Randomly cut springs in a harmonic dimerized chain: the zero-point energy

Atoms of mass 1 on the infinite dimerized chain (odd and even bonds alternate) have one displacement x each. A site has 1 odd bond and 1 even bond. A bond costs ½K(x_i − x_j)², with K = 1 (odd) and 3 (even), and each site has a tether ½x². Independently, with probability 1/2, each odd bond is removed.
Bound the quantum ground-state energy per atom, e, with ħ = 1.

Bounds and ranges, including those in percent, are rounded outwards (lower ends down, upper ends up). Gaps and other percentages come from the printed bounds.

Let ξ = 1 or 0 be the factor on an odd bond's stiffness, so that ξ_k = ⟨ξᵏ⟩ = 1/2 for every k ≥ 1. With D the force-constant matrix in mass-weighted coordinates, e = ½ tr √D per atom. This is 1.050229 to 1.050230 if every ξ = 1, and 0.911437 to 0.911438 if every ξ = 0. It is jointly concave in the ξ's and, as a trace norm, jointly convex in their square roots. By Jensen's inequality, the uniform crystal with ξ = 1/2 gives e ≤ 0.9873, and that with ξ = 1/4 = ⟨√ξ⟩² gives e ≥ 0.9515. Raising one ξ lowers D^(−1/2), and with it the slope of e in any other, so e is also concave in the probability. Two pure domains thus give e ≥ 1/2 × 1.050229 + 1/2 × 0.911437 ≥ 0.9808.

At most μ₀ = 1 mode per atom can have ω > 0. The moments μ_k = tr Dᵏ per atom are sums over closed walks on the springs. Staying on one has the weight K(1/m_i + 1/m_j), and stepping to another at the same atom ±K/m (a tether is a spring with one end fixed). Using one odd bond j times brings a factor ξ_j:
μ₁ = 4 + ξ₁ = 9/2
μ₂ = 25 + 8ξ₁ + 2ξ₂ = 30
μ₃ = 172 + 75ξ₁ + 24ξ₂ + 4ξ₃ = 447/2
μ₄ = 1201 + 688ξ₁ + 264ξ₂ + 18ξ₁² + 64ξ₃ + 8ξ₄ = 3435/2

Now 2e sums ω over the modes, and μ_k sums ω²ᵏ. By Hölder's inequality, e ≤ ½√(μ₀μ₁) ≤ 1.0607 and e ≥ ½√(μ₁³/μ₂) ≥ 0.8714. Polynomials that are nonnegative for ω ≥ 0 and have no odd power beyond ω, summed over the modes, do better:
(ω − 1.5)²(ω − 3)²(ω² + 9ω + 24.75) = ω⁶ − 27ω⁴ + 379.6875ω² − 820.125ω + 501.1875 ≥ 0, so 1640.25e ≤ 501.1875μ₀ + 379.6875μ₁ − 27μ₂ + μ₃, or e ≤ 0.9897.
ω(ω − 1.5)²(ω − 3)²(44ω³ + 396ω² + 1251ω + 1458) = 44ω⁸ − 1026ω⁶ + 8322.75ω⁴ − 33716.25ω² + 29524.5ω ≥ 0, so 59049e ≥ 33716.25μ₁ − 8322.75μ₂ + 1026μ₃ − 44μ₄, or e ≥ 0.9446.

Such polynomials with n double roots need the moments up to μ_2n, and the best roots are Gauss nodes. The moments are exact, from an expansion in the fluctuations of ξ with the listed number of terms.
n | μ_2n/μ_(2n−1) | terms | e ≥ | e ≤ | gap/upper bound | seconds from n − 1 to n
2 | 7.68 | 11 | 0.9611 | 0.9846 | 2.4% | 0.002
3 | 7.86 | 23 | 0.9768 | 0.9823 | 0.56% | 0.002
4 | 7.99 | 40 | 0.98091 | 0.98162 | 0.072% | 0.002
5 | 8.10 | 68 | 0.981435 | 0.981585 | 0.015% | 0.003
6 | 8.21 | 108 | 0.981558 | 0.981575 | 0.0017% | 0.003
7 | 8.30 | 176 | 0.981570 | 0.981575 | 0.00051% | 0.003
In all, 0.981570 ≤ e ≤ 0.981575.

The random mixture lies 0.075% to 0.076% above two pure domains. At other probabilities, with n = 15:
probability | μ₁ | μ₂ | e ≥ | e ≤ | excess over domains
0.1 | 4.9 | 34 | 1.036619 | 1.036620 | 0.025% to 0.027%
0.25 | 4.75 | 32.5 | 1.016090 | 1.016091 | 0.054% to 0.056%
0.75 | 4.25 | 27.5 | 0.946687 | 0.946688 | 0.058% to 0.059%
0.9 | 4.1 | 26 | 0.925580 | 0.925581 | 0.028% to 0.029%